10 repelling beads joined by 12 springs

Classical beads a to j move in three dimensions. Each of the springs ab, bc, cd, ce, ch, de, dh, di, ef, eh, fg, ij has the energy r²/2, and each of the 45 pairs of beads adds 1/r, r being their distance. Springs can cross. Enclose the lowest energy E₀.

Bounds are rounded outwards (lower ones down, upper ones up), the best c down, and energies in other dimensions up. Gaps come from the printed bounds.

For any w > 0, 1/r ≥ m(w) − wr²/2 with m = (3/2)w^(1/3), and equality at w = 1/r³. Giving each pair a weight w leaves Σ m(w) plus a quadratic form in the positions, with the matrix Ω = L − L(w), where L is the springs' graph Laplacian and L(w) that of the weights. So Ω ⪰ 0 proves E₀ ≥ Σ m(w).

Equal weights. The degrees are 1, 2, 4, 4, 4, 2, 1, 3, 2, 1, and det(λ − L) = λ(λ³ − 8λ² + 15λ − 4)²(λ³ − 8λ² + 18λ − 10). Its lowest nonzero root, 0.31867, must cover the eigenvalue 10w of L(w), so w = 0.03186 (rounded down) and E₀ ≥ 21.39.

Paths. There are 12, 12, 12, 6, 3 pairs at graph distances D = 1, 2, 3, 4, 5. Try w = c/D³. By Cauchy–Schwarz a pair's r² is at most D times the sum of r² along a shortest path, so it loads each spring there by c/D², shared equally among such paths. The loads, divided by c, are
bc di ef: 1 + 4/4 + 5/9 + 4/16 + 2/25 = 2.8856
cd ce de: 1 + 2/4 + 3/9 + 2/16 + 1/25 = 1.9983
ab fg ij: 1 + 1/4 + 3/9 + 2/16 + 2/25 = 1.7883
ch dh eh: 1 + 1/4 + 1/9 = 1.3611
Loads up to 1 keep Ω ⪰ 0, so c ≈ 0.347. The unrounded c gives m ≈ 1.0536, 0.5268, 0.3512, 0.2634, 0.2107 and E₀ ≥ 25.39. Testing Ω directly allows c = 0.453, for 27.76.

Free weights. E is convex in the Gram matrix of the beads, so its minimum in 9 dimensions is easy to find, and its unrounded distances give the best w, here rounded down.
pairs | D | r | w | m
ab fg ij | 1 | 1.184 | 0.602 | 1.266553
bc di ef | 1 | 1.517 | 0.286 | 0.988280
cd ce de | 1 | 1.270 | 0.487 | 1.180142
ch dh eh | 1 | 1.043 | 0.88 | 1.437426
ac dj eg | 2 | 2.702 | 0.0507 | 0.555172
bd be cf ci df ei | 2 | 2.688 | 0.0514 | 0.557715
bh fh hi | 2 | 2.425 | 0.0701 | 0.618487
ad ae cg cj dg ej | 3 | 3.849 | 0.0175 | 0.389437
ah gh hj | 3 | 3.578 | 0.0218 | 0.419028
bf bi fi | 3 | 3.877 | 0.0171 | 0.386447
af ai bg bj fj gi | 4 | 4.934 | 0.00832 | 0.303948
ag aj gj | 5 | 5.915 | 0.00483 | 0.253556
Ω has the diagonal 0.264, 0.888, 1.672, 1.672, 1.672, 0.888, 0.264, 0.084, 0.888, 0.264, and exact elimination finds only the positive pivots 0.264, 0.289, 0.254, 1.18, 0.328, 0.320, 0.0009, 0.002, 0.006. So E₀ ≥ 28.8218. Weights of 14 digits (<0.01 s) give 28.831442, and with the best of 150 descents in 3D,
28.831442 ≤ E₀ ≤ 28.831443.

Relative to the upper bound, the gap is 26% with equal weights, 12% with paths, 3.7% with the best c and under 0.0001% with free weights. The relaxed optimum spans 3 dimensions (numerically), with Σx² = 25.8, 25.8, 0.912 along its principal axes. The best energies found in 1D (36.6501) and in 2D (29.1327) obey the same bound.